Weighted Anderson clusters for the spin-3/2 Heisenberg cross-coupled ladder

Each cell n ∈ ℤ has spins aₙ and bₙ of length 3/2 (ħ = 1), and

H = Σₙ [aₙ·aₙ₊₁ + bₙ·bₙ₊₁ + 2 (aₙ·bₙ + aₙ·bₙ₊₁ + bₙ·aₙ₊₁)].

Bound the ground-state energy per cell, e, by sharing each coupling among its copies in a finite cluster, equally and then optimally.

Gaps come from the printed, rounded bounds.

If the translates of K add up to H, then e is at least K's lowest level. All bounds are verified and rounded outwards. On the consecutive sites a₁, b₁, a₂, b₂ (written a₁…b₂), equal shares give

K = a₁·a₂ + b₁·b₂ + a₁·b₁ + a₂·b₂ + 2 (a₁·b₂ + b₁·a₂).

For total spin 0, with a₁ + b₁ of length 0, 1, 2 or 3, the matrix is [[−15/2, 5√3/2, 0, 0], [5√3/2, −17/2, 4√15/5, 0], [0, 4√15/5, −21/2, 3√35/10], [0, 0, 3√35/10, −27/2]]. The lowest sectors of K begin at −15 for total spin 0 (4 multiplets), −13 for 1 (9), −10 for 2 (11) and −5 for 3 (10). So e ≥ −15.

On a₁…a₃, equal shares give

K = (1/2) (a₁·a₂ + a₂·a₃) + b₁·b₂ + a₁·b₁ + a₂·b₂ + 2 a₁·b₂ + b₁·a₂ + b₂·a₃.

The lowest sectors of K begin at −13.084 for total spin ½ (20 multiplets), −13.307 for 3/2 (34), −12.125 for 5/2 (36) and −9.923 for 7/2 (30). So e ≥ −13.307.

The lowest multiplet has ⟨a₁·a₂⟩ = 0.74 and ⟨a₂·a₃⟩ = −0.79; ⟨a₁·b₁⟩ = −0.65 and ⟨a₂·b₂⟩ = −0.44; ⟨b₁·a₂⟩ = −3.59 and ⟨b₂·a₃⟩ = −2.27. To first order, moving part of a positive coupling to a copy with a higher mean raises the level. Optimizing and rounding gives

K = 0.75 a₁·a₂ + 0.25 a₂·a₃ + b₁·b₂ + 0.75 a₁·b₁ + 1.25 a₂·b₂ + 2 a₁·b₂ + 0.35 b₁·a₂ + 1.65 b₂·a₃.

The lowest sectors of K begin at −12.078 for total spin ½, −12.330 for 3/2, −12.304 for 5/2 and −12.062 for 7/2. So e ≥ −12.330. This cluster's −12.327 in the table below uses the shares before rounding.

Matrix-product states of bond dimension χ give e ≤ −10.516 (χ = 2), −11.332 (χ = 4), −11.554 (χ = 8), −11.612 (χ = 16), −11.647 (χ = 32) and −11.655 (χ = 48). For 5 of the 7 clusters tried, picked by their results, the table has the lower bound with equal shares, that level's total spin, and the bound with optimized shares. A gap is the distance to −11.655 as a fraction of |e| ≈ 11.655.

cluster | spins | states | equal shares | total spin | gap | optimized | gap | time
a₁…b₂ | 4 | 256 | −15 | 0 | 29% | −15 | 29% | 0.02 s
a₁…a₃ | 5 | 1024 | −13.307 | 3/2 | 14% | −12.327 | 5.8% | 0.09 s
a₁…b₃ | 6 | 4096 | −12.806 | 0 | 9.9% | −12.196 | 4.6% | 0.3 s
b₁…a₄ | 6 | 4096 | −13.650 | 0 | 17% | −12.273 | 5.3% | 0.3 s
a₁…a₄ | 7 | 16384 | −12.705 | ½ | 9.0% | −12.163 | 4.4% | 1 s

So −12.163 ≤ e ≤ −11.655. The lower bound comes from the row a₁…a₄, whose shares are listed below. Optimized, a₁…a₃ already beats the −12.705 of seven spins with equal shares. On a₁…b₃ optimizing gains 0.610. With the rest kept equal, reweighting aₙ·aₙ₊₁ and bₙ·bₙ₊₁ alone recovers under 0.1% of the unrounded gain; aₙ·bₙ, aₙ·bₙ₊₁ and bₙ·aₙ₊₁ alone, over 99.9%.

On a₁…a₄, the rounded shares below, listed from left to right, prove e ≥ −12.163. At the optimum, some state of the lowest level gives all copies of a term one mean. The means are uncertified.

term | copies' means at equal shares | new shares | common mean at the optimum | trial state
aₙ·aₙ₊₁ | 0.91, 0.23, −1.52 | 0.45, 0.53, 0.02 | 0.992 | 1.790
bₙ·bₙ₊₁ | 0.85, 0.04 | 0.49, 0.51 | 0.975 | 1.790
aₙ·bₙ | −1.92, −0.43, −0.08 | 0.33, 1.1, 0.57 | −1.247 | −2.303
aₙ·bₙ₊₁ | −2.97, −2.90 | 0.62, 1.38 | −2.911 | −2.655
bₙ·aₙ₊₁ | −2.86, −2.78, −2.65 | 0.73, 0.63, 0.64 | −2.907 | −2.659

With coupling J on aₙ·bₙ, aₙ·bₙ₊₁ and bₙ·aₙ₊₁, the cluster a₁…a₃ has these rounded best shares. The upper bounds use χ ≤ 16.

J | equal-share bound | shares of aₙ·aₙ₊₁ | aₙ·bₙ | bₙ·aₙ₊₁ | e ≥ | e ≤
0.5 | −7.452 | 0.5, 0.5 | 0.5, 0 | 0.25, 0.25 | −7.431 | −6.569
1 | −8.839 | 0.5, 0.5 | 0.7, 0.3 | 0.4, 0.6 | −8.813 | −7.864
3 | −21.207 | 1.5, −0.5 | 0.5, 2.5 | 0.5, 2.5 | −20.332 | −19.386
4 | −29.562 | 2, −1 | 0.5, 3.5 | 0.5, 3.5 | −28.554 | −27.211